A wire network of seven cells at flux 1/10 per square

· 1 · · ·
2 2 3 4 ·
5 6 7 7 7

Equal digits mark the unit squares of one cell, and thin wires follow the cells' outlines. With f = 1/10 flux quanta per square, bound the lowest eigenvalue λ of (−i d/ds − a)², where a is the vector potential along a wire and junctions are Kirchhoff. In a superconductor, λ sets the Little–Parks shift of Tc.

Bounds are rounded outwards (lower ones down, upper ones up). Percentages come from the printed bounds.

From the picture's lower left corner, the junctions are at A(1, 2), B(2, 2), C(3, 2), D(0, 1), E(1, 1), F(2, 1), G(3, 1), H(4, 1), I(1, 0), J(2, 0). A ring of length P whose flux is δ from an integer costs at least (2πδ/P)². Share out each wire's kinetic energy among rings:

cells enclosed | wires | P | flux | level | share | share×level ≥
1 | AB AB′ | 4 | 1/10 | π²/400 | 1/2 | 0.0123
4 | CG CH GH | 4 | 1/10 | π²/400 | 1/3 | 0.0082
5 | DE DI EI | 4 | 1/10 | π²/400 | 1/3 | 0.0082
1, 2, 3 | AB′ AD BC CG DE EF FG | 10 | 2/5 | 4π²/625 | 1/6 | 0.0105
2, 3, 4 | AB AD BC CH DE EF FG GH | 10 | 2/5 | 4π²/625 | 1/6 | 0.0105
2, 5, 6 | AB AD BF DI FJ IJ | 8 | 2/5 | π²/100 | 1/6 | 0.0164
3, 4, 7 | BC BF CH FJ HJ | 10 | 1/2 | π²/100 | 1/6 | 0.0164
3, 6, 7 | BC BF CG EF EI GH HJ IJ | 12 | 1/2 | π²/144 | 1/6 | 0.0114
4, 6, 7 | CG CH EF EI FG HJ IJ | 12 | 1/2 | π²/144 | 1/6 | 0.0114
5, 6, 7 | DE DI EF FG GH HJ IJ | 12 | 1/2 | π²/144 | 1/6 | 0.0114
1, 2, 3, 6 | AB′ AD BC CG DE EI FG FJ IJ | 12 | 1/2 | π²/144 | 1/6 | 0.0114
1, 2, 5, 6 | AB′ AD BF DI FJ IJ | 10 | 1/2 | π²/100 | 1/6 | 0.0164
2, 3, 4, 5 | AB AD BC CH DI EF EI FG GH | 12 | 1/2 | π²/144 | 1/6 | 0.0114

No wire's shares may exceed 1 in all, and each wire collects share×level from every ring through it. The phase θ is for later.

wire | cells beside it | ℓ | θ = 2πf∫x dy | share used | cost per probability
AB | 1, 2 | 1 | 0 | 1 | 0.0123 + 0.0105 + 0.0164 + 0.0114 = 0.0506
AB′ | 1 | 3 | −π/5 | 1 | 0.0123 + 0.0105 + 0.0114 + 0.0164 = 0.0506
AD | 2 | 2 | 0 | 1 | 0.0105 + 0.0105 + 0.0164 + 0.0114 + 0.0164 + 0.0114 = 0.0766
BC | 3 | 1 | 0 | 1 | 0.0105 + 0.0105 + 0.0164 + 0.0114 + 0.0114 + 0.0114 = 0.0716
BF | 2, 3 | 1 | −2π/5 | 2/3 | 0.0164 + 0.0164 + 0.0114 + 0.0164 = 0.0606
CG | 3, 4 | 1 | −3π/5 | 1 | 0.0082 + 0.0105 + 0.0114 + 0.0114 + 0.0114 = 0.0529
CH | 4 | 2 | −4π/5 | 1 | 0.0082 + 0.0105 + 0.0164 + 0.0114 + 0.0114 = 0.0579
DE | 2, 5 | 1 | 0 | 1 | 0.0082 + 0.0105 + 0.0105 + 0.0114 + 0.0114 = 0.0520
DI | 5 | 2 | 0 | 1 | 0.0082 + 0.0164 + 0.0114 + 0.0164 + 0.0114 = 0.0638
EF | 2, 6 | 1 | 0 | 1 | 0.0105 + 0.0105 + 0.0114 + 0.0114 + 0.0114 + 0.0114 = 0.0666
EI | 5, 6 | 1 | −π/5 | 1 | 0.0082 + 0.0114 + 0.0114 + 0.0114 + 0.0114 = 0.0538
FG | 3, 7 | 1 | 0 | 1 | 0.0105 + 0.0105 + 0.0114 + 0.0114 + 0.0114 + 0.0114 = 0.0666
FJ | 6, 7 | 1 | −2π/5 | 2/3 | 0.0164 + 0.0164 + 0.0114 + 0.0164 = 0.0606
GH | 4, 7 | 1 | 0 | 1 | 0.0082 + 0.0105 + 0.0114 + 0.0114 + 0.0114 = 0.0529
HJ | 7 | 5 | −π | 2/3 | 0.0164 + 0.0114 + 0.0114 + 0.0114 = 0.0506
IJ | 6 | 1 | 0 | 1 | 0.0164 + 0.0114 + 0.0114 + 0.0114 + 0.0114 + 0.0164 = 0.0784

The cheapest wire bounds the whole, so λ ≥ 0.0506, set by AB, AB′ and HJ. From above, London's trial state has constant modulus. If its phase winds (0, 0, 0, 0, 0, 0, 0) times around the cells, its loop currents 2πj obey Kirchhoff's equations, with lengths as resistances and winding − flux as the source:

4j₁ − j₂ = −1/10
−j₁ + 6j₂ − j₃ − j₅ − j₆ = −1/5
−j₂ + 4j₃ − j₄ − j₇ = −1/10
−j₃ + 4j₄ − j₇ = −1/10
−j₂ + 4j₅ − j₆ = −1/10
−j₂ − j₅ + 4j₆ − j₇ = −1/10
−j₃ − j₄ − j₆ + 8j₇ = −3/10

Thus j ≈ (−0.0441, −0.0763, −0.0749, −0.0597, −0.0630, −0.0758, −0.0638), and Σj×(right side) ≈ 0.06615. Times 4π², over the total length 25, this gives λ ≤ 0.1045. The windings (0, 0, 0, 0, 0, 0, 1) give the next-lowest value, 0.1294.

Solving on each wire gives an exact count. The levels below k² number Σ⌊kℓ/π⌋ plus the negative pivots of the Hermitian matrix with diagonal Σ cot kℓ and off-diagonals −Σexp(iθ)/sin kℓ.

Here every kℓ is below π, so only the pivots count.

k | pivots, A to J | count
0.311 | 5.25, 6.49, 5.97, 4.94, 7.17, 8.56, 5.56, 0.793, 3.12, 0.0057 | 0
0.3111 | 5.24, 6.49, 5.97, 4.94, 7.17, 8.56, 5.56, 0.791, 3.12, −0.0011 | 1

The count gives 0.096721 ≤ λ ≤ 0.096784. The rings reach 52% of that upper bound, and London's exceeds it by 8.0%.

The three methods at this and other fields:

flux f | rings' bound, best shares | λ | London's bound | windings
1/16 | 0.0231 | 0.0400 to 0.0401 | 0.0409 | (0, 0, 0, 0, 0, 0, 0)
1/10 | 0.0519 | 0.096721 to 0.096784 | 0.105 | (0, 0, 0, 0, 0, 0, 0)
1/8 | 0.0726 | 0.128 to 0.129 | 0.138 | (0, 0, 0, 0, 0, 0, 1)
3/16 | 0.0731 | 0.134 to 0.135 | 0.159 | (0, 1, 0, 0, 0, 0, 1)
1/4 | 0.0595 | 0.135 to 0.136 | 0.168 | (0, 1, 0, 0, 0, 0, 1)
3/8 | 0.0974 | 0.185 to 0.186 | 0.385 | (0, 1, 1, 0, 0, 0, 1)
1/2 | 0.133 | 0.209 to 0.210 | 0.451 | (0, 1, 1, 0, 1, 0, 2)